When does the tail 1/r⁶ + 4/r⁸ outside a hard core first bind in the s wave? Pointwise and averaged bounds

Take H = −∇² − g v(r) (ħ = 1, mass ½) in the continuum in three dimensions, with v(r) = 1/r⁶ + 4/r⁸ outside a hard core at r = 1, where the wavefunction vanishes. Bound states with ℓ = 0 appear at g = g₁, g₂, …. Write the radial function at zero energy as f/r, and bound g₁ by iterating from f₀ = 1. Compare the start 1 − 1/r², and the case of ℓ = 1.

Bounds are rounded outwards (lower ones down, upper ones up), and Temple's parameter ρ is rounded down. Errors and gaps come from the printed numbers.

Let h = Gf be the bounded solution of −h″ = v f with h(1) = 0. G has a positive kernel and eigenvalues 1/gⱼ, so g₁ lies between the extremes of f/Gf for any positive f (Collatz–Wielandt). Put fₙ₊₁ = Gfₙ.

v f₀ = 1/r⁶ + 4/r⁸
f₁ = 61/420 − 1/(20r⁴) − 2/(21r⁶)
f₀/f₁ has its minimum 1/(61/420) = 420/61 ≈ 6.8852 at r = ∞, and diverges at r = 1. Indeed f₀ − (420/61)f₁ = z⁴(21 + 40z²)/61 ≥ 0, with z = 1/r.
v f₁ = 61/(420r⁶) + 61/(105r⁸) − 1/(20r¹⁰) − 31/(105r¹²) − 8/(21r¹⁴)
f₂ = 770563/50450400 − 61/(8400r⁴) − 61/(4410r⁶) + 1/(1440r⁸) + 31/(11550r¹⁰) + 2/(819r¹²)
f₁/f₂ has its minimum (61/420)/(770563/50450400) = 7327320/770563 ≈ 9.5090 at r = ∞, and has its maximum, from the slopes, (27/35)/(79367/1576575) = 1216215/79367 ≈ 15.324 at r = 1. Indeed f₁ − (7327320/770563)f₂ = z⁴(1 − z²)(880929 + 2558889z² + 2253584z⁴ + 1073600z⁶)/46233780 ≥ 0, with z = 1/r. Then f₃ and f₄ are found in the same way, but not written out.

G is symmetric, so aᵢ₊ⱼ = ∫₁^∞ v fᵢ fⱼ dr depends only on i + j, and each aₖ/aₖ₊₁ is a Rayleigh quotient above g₁.
a₀ = 1/5 + 4/7 = 27/35 ≈ 0.7714286
a₁ = 61/2100 + 61/735 − 1/180 − 31/1155 − 8/273 = 79367/1576575 ≈ 0.05034140, a₀/a₁ = 1216215/79367 ≈ 15.32394
a₂ ≈ 0.004528259, a₁/a₂ ≈ 11.11717
a₃ ≈ 0.0004235059, a₂/a₃ ≈ 10.69232
a₄ ≈ 0.00003989157, a₃/a₄ ≈ 10.61643

Temple's inequality needs a number ρ ≤ g₂. Here Tr G = ∫₁^∞ r v (1 − 1/r) dr = 61/420 ≈ 0.14524, so g₁ ≤ a₁/a₂ ≤ 11.12 gives g₂ ≥ 1/(61/420 − 1/11.12) ≥ 18. With ρ = 18, g₁ ≥ (ρaₖ₊₁ − aₖ)/(ρaₖ₊₂ − aₖ₊₁) if the numerator is positive, and k = 0 gives about 0.134717/0.0311672. The row for fₙ gives the extremes of fₙ₋₁/fₙ, and then Temple's lower and Rayleigh's upper bound from the unrounded moments up to a₂ₙ, each pair with its relative gap.

iterate | least ratio | greatest | gap/g₁ | Temple | Rayleigh | gap/g₁
f₁ | 6.8 | none | open | 4.3 | 11.12 | 64%
f₂ | 9.5 | 15.4 | 56% | 10.507 | 10.617 | 1.0%
f₃ | 10.31 | 11.12 | 7.6% | 10.5929 | 10.59769 | 0.045%
f₄ | 10.530 | 10.693 | 1.5% | 10.59659 | 10.596822 | 0.0022%

A validated node count gives 10.5967777 < g₁ < 10.5967778, and g₂ ≈ 48.42. Measured from the middle of that interval, the last step divided the least ratio's error by 4.3 and Rayleigh's by 21. Knowing g₂ ≥ 48.4 would raise Temple's bound at f₂ to 10.5951, and cut its error from 0.85% to 0.016%.

Starting instead from f₀ = 1 − 1/r²:
v f₀ = 1/r⁶ + 3/r⁸ − 4/r¹⁰
f₁ = 83/1260 − 1/(20r⁴) − 1/(14r⁶) + 1/(18r⁸)
f₀/f₁ has an interior minimum just above 9.91 at r ≈ 1.2, and has its maximum 1/(83/1260) = 1260/83 ≈ 15.181 at r = ∞.
v f₁ = 83/(1260r⁶) + 83/(315r⁸) − 1/(20r¹⁰) − 19/(70r¹²) − 29/(126r¹⁴) + 2/(9r¹⁶)
f₂ = 33567/5605600 − 83/(25200r⁴) − 83/(13230r⁶) + 1/(1440r⁸) + 19/(7700r¹⁰) + 29/(19656r¹²) − 1/(945r¹⁴)
f₁/f₂ has an interior minimum just above 10.4 at r ≈ 1.05, and has its maximum (83/1260)/(33567/5605600) = 3323320/302103 ≈ 11.001 at r = ∞.
a₀ = 1/5 + 2/7 − 7/9 + 4/11 = 248/3465 ≈ 0.07157287
a₁ = 83/6300 + 83/2940 − 79/2268 − 31/1540 + 1/315 + 19/630 − 2/153 = 124412/18555075 ≈ 0.006705012, a₀/a₁ = 332010/31103 ≈ 10.67453
a₂ ≈ 0.0006319165, a₁/a₂ ≈ 10.61060
So a₁/a₂ gives g₁ ≤ 10.611, an error of 0.13% instead of 4.9%, and f₁/f₂ lies between 10.40 and 11.01, a gap of 5.8% instead of 56%.

For ℓ = 1, the radial function is f/r², −h″ + 2h′/r = v f with h(1) = 0, and aᵢ₊ⱼ = ∫₁^∞ v fᵢ fⱼ dr/r². From f₀ = 1:
v f₀ = 1/r⁶ + 4/r⁸
f₁ = 83/756 − 1/(28r⁴) − 2/(27r⁶)
f₀/f₁ has its minimum 1/(83/756) = 756/83 ≈ 9.1084 at r = ∞, and diverges at r = 1. Indeed f₀ − (756/83)f₁ = z⁴(27 + 56z²)/83 ≥ 0, with z = 1/r.
v f₁ = 83/(756r⁶) + 83/(189r⁸) − 1/(28r¹⁰) − 41/(189r¹²) − 8/(27r¹⁴)
f₂ = 6810407/817296480 − 83/(21168r⁴) − 83/(10206r⁶) + 1/(2464r⁸) + 41/(24570r¹⁰) + 2/(1215r¹²)
f₁/f₂ has its minimum (83/756)/(6810407/817296480) = 89729640/6810407 ≈ 13.175 at r = ∞, and has its maximum, from the slopes, (37/63)/(211067/8513505) = 4999995/211067 ≈ 23.689 at r = 1. Indeed f₁ − (89729640/6810407)f₂ = z⁴(1 − z²)(3909681 + 12018649z² + 10707664z⁴ + 5317312z⁶)/245174652 ≥ 0, with z = 1/r.
a₀ = 1/7 + 4/9 = 37/63 ≈ 0.5873016
a₁ = 83/5292 + 83/1701 − 1/308 − 41/2457 − 8/405 = 211067/8513505 ≈ 0.02479202, a₀/a₁ = 4999995/211067 ≈ 23.68914
a₂ ≈ 0.001508931, a₁/a₂ ≈ 16.43019
a₃ ≈ 0.00009671500, a₂/a₃ ≈ 15.60183
a₄ ≈ 6.267733×10⁻⁶, a₃/a₄ ≈ 15.43062
Tr G² = 471193/102162060 ≈ 0.0046122 and g₁ ≤ a₁/a₂ ≤ 16.44 allow ρ = 33.1. Temple's quotient at f₂ is about 0.00169234/0.000110747, so the moments give 15.281 ≤ g₁ ≤ 15.431, while f₁/f₂ lies between 13.1 and 23.7. These gaps are 0.98% and 69% of the node count's g₁ ≈ 15.38.